A lower bound worked in full for FAlN⁻, (4e, 4o)

The model geometry is linear, with these bond lengths in Å: Al–N 1.69; Al–F 1.71. H is the Coulomb Hamiltonian of 4 electrons in the 4 natural orbitals of a ¹A₁ CASSCF/def2-SVP solution, with 13 inner orbitals (9 a₁, 2 b₁, 2 b₂) kept full.

Orbitals (C2v labels; main atomic weights):
1 (b₁), 2 (b₂): π(Al–N); N 2p 65%, Al 3p 34%
3 (b₁), 4 (b₂): π*(Al–N); Al 3p 59%, N 2p 36%

With E_pq = Σ_σ a†_pσ a_qσ, and leaving out the constant energy of the nuclei and inner orbitals, H = Σ h_pq E_pq + ½ Σ (pq|rs)(E_pq E_rs − δ_qr E_ps). The integrals below, rounded to whole millihartrees (mEh), define this finite model, whose lower bounds say nothing about the continuum. Those not related to them by permutation symmetry are zero.
h₁₁ = −1292, h₂₂ = −1292, h₃₃ = −918, h₄₄ = −918, h₁₃ = −370, h₂₄ = 370
(11|11) = 438, (22|22) = 438, (33|33) = 380, (44|44) = 380, (11|22) = 400, (11|33) = 393, (11|44) = 364, (22|33) = 364, (22|44) = 393, (33|44) = 348
(12|12) = 19, (13|13) = 132, (14|14) = 12, (23|23) = 12, (24|24) = 132, (34|34) = 16
(11|13) = 134, (11|24) = −120, (12|14) = −7, (12|23) = 7, (12|34) = −15, (13|22) = 120, (13|24) = −108, (13|33) = 109, (13|44) = 99, (14|23) = −12, (14|34) = 5, (22|24) = −134, (23|34) = −5, (24|33) = −99, (24|44) = −109

Enclose its lowest singlet energy E by a trial state and a certificate short enough to check.

Energy bounds are rounded outwards (lower ones down, upper ones up), and floors on eigenvalues and the certificate's constant are rounded down. Gaps come from the printed energies.

The determinant Φ with occupations |2200⟩ has E₀ = 2h₁₁ + 2h₂₂ + (11|11) + (22|22) + 4(11|22) − 2(12|12) = −2730. These orthogonal functions have its spin:
E₃₁E₄₂Φ, with squared norm 4 and coupling to Φ 4(13|24) − 2(14|23) = −408
E₃₁²Φ/2, with coupling to Φ (13|13) = 132, lies −2h₁₁ + 2h₃₃ − (11|11) + (33|33) − 4(11|22) + 4(22|33) + 2(12|12) − 2(23|23) = 560 above it
E₄₂²Φ/2, with coupling to Φ (24|24) = 132
E₃₁²E₄₂²Φ/4, with coupling to Φ 0
On Φ and these, H − E₀ has the lower triangle [0; −408, 3226; 132, −402, 560; 132, −402, 0, 560; 0, −408, 132, 132, 1178]. The coefficients 1, 0.08, −0.17, −0.17, 0.06 give E ≤ −2730 − 85.2184/1.087 ≤ −2808.39. Full CI, which is numerically exact, gives E ≤ −2811.223, so the correlation energy E₀ − E is 81.223 mEh.

On 4 electrons, H is a sum over pairs of K = (h + h′)/3 + v, where h and h′ act on the pair's two electrons and v is their repulsion. A singlet has on average 3 singlet and 3 triplet pairs. Each costs at least K's lowest eigenvalue for its spin (the D condition). The normalized pair 11 has 2×(−1292)/3 + 438 = −423.3, and 12 has (−1292 − 1292)/3 + 400 ± 19. Here are K's blocks, as rounded lower triangles, each with a floor on its eigenvalues that was proved by exact elimination.
Singlet 11, 13, 22, 24, 33, 44: [−423.3; 15.1, −211.7; 19.0, 9.9, −423.3; −9.9, −27.0, −15.1, −211.7; 132.0, −20.3, 12.0, −7.1, −232.0; 12.0, 7.1, 132.0, 20.3, 16.0, −232.0] ≥ −500.7
Singlet 12, 14, 23, 34: [−442.3; −3.7, −360.7; 3.7, −123.0, −360.7; −120.0, −19.3, 19.3, −248.0] ≥ −500.7
Triplet 12, 14, 23, 34: [−480.3; 10.3, −384.7; 10.3, 93.0, −384.7; −96.0, −29.3, −29.3, −280.0] ≥ −519.0
Triplet 13, 24: [−475.7; −3.0, −475.7] ≥ −478.7
So E ≥ −3×500.7 − 3×519.0 = −3059.1, a gap of 305% of the correlation energy.

Holes give the Q condition. The full shell has the Fock elements F₁₁ = −1292 + 438 + 2×400 − 19 + 2×393 − 132 + 2×364 − 12 = 1297, F₂₂ = −1292 + 438 + 2×400 − 19 + 2×364 − 12 + 2×393 − 132 = 1297, F₃₃ = −918 + 380 + 2×393 − 132 + 2×364 − 12 + 2×348 − 16 = 1512, F₄₄ = −918 + 380 + 2×364 − 12 + 2×393 − 132 + 2×348 − 16 = 1512, F₁₃ = 299 and F₂₄ = −299, and the energy tr(h + F) = 1198. Its 4 holes have −F for h and the same repulsion, and form 3 singlet and 3 triplet pairs.
Singlet 11, 13, 22, 24, 33, 44: [−426.7; 48.6, −411.3; 19.0, 9.9, −426.7; −9.9, −27.0, −48.6, −411.3; 132.0, 13.2, 12.0, −7.1, −628.0; 12.0, 7.1, 132.0, −13.2, 16.0, −628.0] ≥ −701.0
Singlet 12, 14, 23, 34: [−445.7; −27.3, −560.3; 27.3, −123.0, −560.3; −120.0, 4.3, −4.3, −644.0] ≥ −701.0
Triplet 12, 14, 23, 34: [−483.7; −13.3, −584.3; −13.3, 93.0, −584.3; −96.0, −5.7, −5.7, −676.0] ≥ −716.7
Triplet 13, 24: [−675.3; −3.0, −675.3] ≥ −678.4
So E ≥ 1198 − 3×701.0 − 3×716.7 = −3055.1, a gap of 300%.

Subtracting squares first does better. Let γ_pq = ⟨E_pq⟩ and Γ_pq,rs = Σ_στ ⟨a†_pσ a†_qτ a_sτ a_rσ⟩ = Γ_qp,sr = Γ_rs,pq in a real state, so that ⟨H⟩ = Σ h_pq γ_pq + ½ Σ (pr|qs) Γ_pq,rs. ‖B‖² is ⟨B†B⟩ summed over any spin components, P†_pq = a†_p↑a†_q↓ + a†_q↑a†_p↓ (one term if p = q), and σ_pq = a†_p σ a_q with Pauli's matrices.
s₁ = ‖E₁₃ − 0.61E₂₄ − 0.31E₄₂ + 0.29E₃₁‖² = 0.0841γ₁₁ + 0.0961γ₂₂ + γ₃₃ + 0.3721γ₄₄ + 1.0841Γ₁₃,₃₁ + 0.4682Γ₂₄,₄₂ + 0.58Γ₁₁,₃₃ − 0.9738Γ₁₂,₃₄ − 1.3998Γ₁₄,₃₂ + 0.3782Γ₂₂,₄₄
s₂ = ‖P†₁₁ + 0.43P†₂₂ + 0.21P†₃₃ + 0.12P†₄₄‖² = 1.2434 − γ₁₁ − 0.1849γ₂₂ − 0.0441γ₃₃ − 0.0144γ₄₄ + 0.5Γ₁₁,₁₁ + 0.09245Γ₂₂,₂₂ + 0.02205Γ₃₃,₃₃ + 0.0072Γ₄₄,₄₄ + 0.43Γ₁₁,₂₂ + 0.21Γ₁₁,₃₃ + 0.12Γ₁₁,₄₄ + 0.0903Γ₂₂,₃₃ + 0.0516Γ₂₂,₄₄ + 0.0252Γ₃₃,₄₄
s₃ = ‖σ₂₄ − 0.96σ₁₃ − 0.29σ₄₂ + 0.28σ₃₁‖² = 0.2352γ₁₁ + 0.2523γ₂₂ + 2.7648γ₃₃ + 3γ₄₄ − 2Γ₁₃,₁₃ − Γ₁₃,₃₁ − 2.1682Γ₂₄,₂₄ − 1.0841Γ₂₄,₄₂ + 1.6128Γ₁₁,₃₃ − 1.1168Γ₁₂,₃₄ − 2.2336Γ₁₂,₄₃ + 4.1648Γ₁₄,₂₃ + 2.0824Γ₁₄,₃₂ + 1.74Γ₂₂,₄₄
s₄ = ‖E₂₁ − 0.79E₄₃ − 0.19E₁₄‖² = γ₁₁ + 0.6241γ₃₃ + 0.0361γ₄₄ + Γ₁₂,₂₁ + 0.0361Γ₁₄,₄₁ + 0.6241Γ₃₄,₄₃ − 0.38Γ₁₁,₂₄ + 0.3002Γ₁₃,₄₄ − 1.58Γ₁₄,₂₃
s₅ = ‖E₁₄ − 0.97E₂₃ − 0.63E₁₂ + 0.49E₃₄‖² = 0.3969γ₂₂ + 0.9409γ₃₃ + 1.2401γ₄₄ − 1.26γ₂₄ + 0.3969Γ₁₂,₂₁ + Γ₁₄,₄₁ + 0.9409Γ₂₃,₃₂ + 0.2401Γ₃₄,₄₃ − 1.26Γ₁₂,₄₁ + 1.2222Γ₁₃,₂₂ − 1.94Γ₁₃,₄₂ − 0.6174Γ₁₄,₂₃ + 0.98Γ₁₄,₄₃ − 0.9506Γ₂₄,₃₃
s₆ = ‖σ₁₁ − 0.66σ₁₃ + 0.49σ₂₂‖² = 3γ₁₁ + 0.7203γ₂₂ + 1.3068γ₃₃ − 3.96γ₁₃ − 3Γ₁₁,₁₁ − 0.98Γ₁₂,₁₂ − 1.96Γ₁₂,₂₁ − 0.8712Γ₁₃,₁₃ − 0.4356Γ₁₃,₃₁ − 0.7203Γ₂₂,₂₂ + 3.96Γ₁₁,₁₃ + 1.2936Γ₁₂,₂₃ + 0.6468Γ₁₂,₃₂
s₇ = ‖P†₂₂ − 0.82P†₂₄‖² = 2.3448 − 1.6724γ₂₂ − 0.6724γ₄₄ + 1.64γ₂₄ + 0.5Γ₂₂,₂₂ + 0.6724Γ₂₄,₂₄ + 0.6724Γ₂₄,₄₂ − 1.64Γ₂₂,₂₄
s₈ = ‖E₂₄ + 0.27E₃₃ − 0.2E₃₁ + 0.17E₄₂‖² = 0.04γ₁₁ + 0.0289γ₂₂ + 0.0729γ₃₃ + γ₄₄ − 0.108γ₁₃ + 0.04Γ₁₃,₃₁ + 1.0289Γ₂₄,₄₂ + 0.0729Γ₃₃,₃₃ − 0.4Γ₁₂,₃₄ − 0.108Γ₁₃,₃₃ − 0.068Γ₁₄,₃₂ + 0.34Γ₂₂,₄₄ + 0.6318Γ₂₃,₄₃
s₉ = ‖P†₂₂ − 0.44P†₁₁ + 0.17P†₄₄ − 0.01P†₃₃‖² = 1.2226 − 0.1936γ₁₁ − γ₂₂ − 0.0001γ₃₃ − 0.0289γ₄₄ + 0.0968Γ₁₁,₁₁ + 0.5Γ₂₂,₂₂ + 0.00005Γ₃₃,₃₃ + 0.01445Γ₄₄,₄₄ − 0.44Γ₁₁,₂₂ + 0.0044Γ₁₁,₃₃ − 0.0748Γ₁₁,₄₄ − 0.01Γ₂₂,₃₃ + 0.17Γ₂₂,₄₄ − 0.0017Γ₃₃,₄₄
s₁₀ = ‖E₁₂ − 0.99E₂₃ − 0.84E₃₄ + 0.09E₁₄‖² = γ₂₂ + 0.9801γ₃₃ + 0.7137γ₄₄ + 0.18γ₂₄ + Γ₁₂,₂₁ + 0.0081Γ₁₄,₄₁ + 0.9801Γ₂₃,₃₂ + 0.7056Γ₃₄,₄₃ + 0.18Γ₁₂,₄₁ − 1.98Γ₁₃,₂₂ − 0.1782Γ₁₃,₄₂ − 1.68Γ₁₄,₂₃ − 0.1512Γ₁₄,₄₃ + 1.6632Γ₂₄,₃₃

In ⟨H⟩ − 164.3s₁ − 71s₂ − 8s₃ − 33.3s₄ − 14s₅ − 8.8s₆ − 13.6s₇ − 90s₈ − 30s₉ − 3s₁₀, these coefficients change:
constant: −1.2434×71 − 2.3448×13.6 − 1.2226×30 ≥ −156.85
γ₁₁: −1292 − 0.0841×164.3 + 71 − 0.2352×8 − 33.3 − 3×8.8 − 0.04×90 + 0.1936×30 ≈ −1294.19
γ₂₂: −1292 − 0.0961×164.3 + 0.1849×71 − 0.2523×8 − 0.3969×14 − 0.7203×8.8 + 1.6724×13.6 − 0.0289×90 + 30 − 3 ≈ −1261.43
γ₃₃: −918 − 164.3 + 0.0441×71 − 2.7648×8 − 0.6241×33.3 − 0.9409×14 − 1.3068×8.8 − 0.0729×90 + 0.0001×30 − 0.9801×3 ≈ −1156.24
γ₄₄: −918 − 0.3721×164.3 + 0.0144×71 − 3×8 − 0.0361×33.3 − 1.2401×14 + 0.6724×13.6 − 90 + 0.0289×30 − 0.7137×3 ≈ −1102.81
γ₁₃: −740 + 3.96×8.8 + 0.108×90 ≈ −695.43
γ₂₄: 740 + 1.26×14 − 1.64×13.6 − 0.18×3 ≈ 734.8
Γ₁₁,₁₁: 219 − 0.5×71 + 3×8.8 − 0.0968×30 ≈ 207
Γ₁₂,₁₂: 400 + 0.98×8.8 ≈ 408.62
Γ₁₂,₂₁: 19 − 33.3 − 0.3969×14 + 1.96×8.8 − 3 ≈ −5.61
Γ₁₃,₁₃: 393 + 2×8 + 0.8712×8.8 ≈ 416.67
Γ₁₃,₃₁: 132 − 1.0841×164.3 + 8 + 0.4356×8.8 − 0.04×90 ≈ −37.88
Γ₁₄,₄₁: 12 − 0.0361×33.3 − 14 − 0.0081×3 ≈ −3.23
Γ₂₂,₂₂: 219 − 0.09245×71 + 0.7203×8.8 − 0.5×13.6 − 0.5×30 ≈ 196.97
Γ₂₃,₃₂: 12 − 0.9409×14 − 0.9801×3 ≈ −4.11
Γ₂₄,₂₄: 393 + 2.1682×8 − 0.6724×13.6 ≈ 401.2
Γ₂₄,₄₂: 132 − 0.4682×164.3 + 1.0841×8 − 0.6724×13.6 − 1.0289×90 ≈ −38
Γ₃₃,₃₃: 190 − 0.02205×71 − 0.0729×90 − 0.00005×30 ≈ 181.87
Γ₃₄,₄₃: 16 − 0.6241×33.3 − 0.2401×14 − 0.7056×3 ≈ −10.26
Γ₄₄,₄₄: 190 − 0.0072×71 − 0.01445×30 ≈ 189.06
Γ₁₁,₁₃: 268 − 3.96×8.8 ≈ 233.15
Γ₁₁,₂₂: 19 − 0.43×71 + 0.44×30 = 1.67
Γ₁₁,₂₄: −14 + 0.38×33.3 ≈ −1.35
Γ₁₁,₃₃: 132 − 0.58×164.3 − 0.21×71 − 1.6128×8 − 0.0044×30 ≈ 8.76
Γ₁₁,₄₄: 12 − 0.12×71 + 0.0748×30 ≈ 5.72
Γ₁₂,₂₃: 14 − 1.2936×8.8 ≈ 2.62
Γ₁₂,₃₂: 240 − 0.6468×8.8 ≈ 234.31
Γ₁₂,₃₄: −216 + 0.9738×164.3 + 1.1168×8 + 0.4×90 ≈ −11.07
Γ₁₂,₄₁: −14 + 1.26×14 − 0.18×3 = 3.1
Γ₁₂,₄₃: −24 + 2.2336×8 ≈ −6.13
Γ₁₃,₂₂: 14 − 1.2222×14 + 1.98×3 ≈ 2.83
Γ₁₃,₃₃: 218 + 0.108×90 = 227.72
Γ₁₃,₄₂: −24 + 1.94×14 + 0.1782×3 ≈ 3.69
Γ₁₃,₄₄: 10 − 0.3002×33.3 ≈ 0
Γ₁₄,₂₃: −30 − 4.1648×8 + 1.58×33.3 + 0.6174×14 + 1.68×3 ≈ 2.98
Γ₁₄,₃₂: −216 + 1.3998×164.3 − 2.0824×8 + 0.068×90 ≈ 3.45
Γ₁₄,₄₃: 10 − 0.98×14 + 0.1512×3 ≈ −3.27
Γ₂₂,₂₄: −268 + 1.64×13.6 ≈ −245.7
Γ₂₂,₃₃: 12 − 0.0903×71 + 0.01×30 ≈ 5.89
Γ₂₂,₄₄: 132 − 0.3782×164.3 − 0.0516×71 − 1.74×8 − 0.34×90 − 0.17×30 ≈ 16.58
Γ₂₃,₄₃: −198 − 0.6318×90 ≈ −254.86
Γ₂₄,₃₃: −10 + 0.9506×14 − 1.6632×3 ≈ −1.68
Γ₃₃,₄₄: 16 − 0.0252×71 + 0.0017×30 ≈ 14.26
Sharing each, unrounded, among its equal moments gives new integrals, and a new K.
Singlet 11, 13, 22, 24, 33, 44: [−448.80; 0.95, −438.03; 1.67, 2.00, −447.00; −0.95, −13.15, −0.54, −424.88; 8.76, −2.89, 5.89, −1.19, −407.08; 5.72, 0.00, 16.58, 19.04, 14.26, −357.09] ≥ −451.01
Singlet 12, 14, 23, 34: [−448.86; 4.02, −438.23; 2.56, 3.21, −446.00; −8.60, −18.54, −9.97, −415.28] ≥ −451.01
Triplet 12, 14, 23, 34: [−437.64; 0.92, −431.77; 0.06, −0.23, −437.78; −2.47, −15.27, −0.04, −394.76] ≥ −437.91
Triplet 13, 24: [−362.26; −16.85, −348.88] ≥ −373.70
So E ≥ −156.85 − 3×451.01 − 3×437.91 = −2823.61, a gap of 15%, and with the short trial state −2823.61 ≤ E ≤ −2808.39.

What each square buys, with the weights optimized afresh each time:
square | E ≥ with those up to it | E ≥ with all but it
s₁ | −2896.1 | −3034
s₂ | −2881.6 | −2866.5
s₃ | −2872.7 | −2836.7
s₄ | −2864.3 | −2852.3
s₅ | −2863.8 | −2838.0
s₆ | −2863.4 | −2854.5
s₇ | −2850.4 | −2834.1
s₈ | −2839.8 | −2846.5
s₉ | −2824.8 | −2839.8
s₁₀ | −2822.8 | −2824.8

A semidefinite program over all squares of aa, a†a† and a†a (DQG) certifies −2814.77 (a gap of 4.4%, in 0.02 s). Adding T1 and T2′, the sums of two squares of cubic operators whose three-electron terms cancel, gives −2812.401 (a gap of 1.5%, in 0.04 s).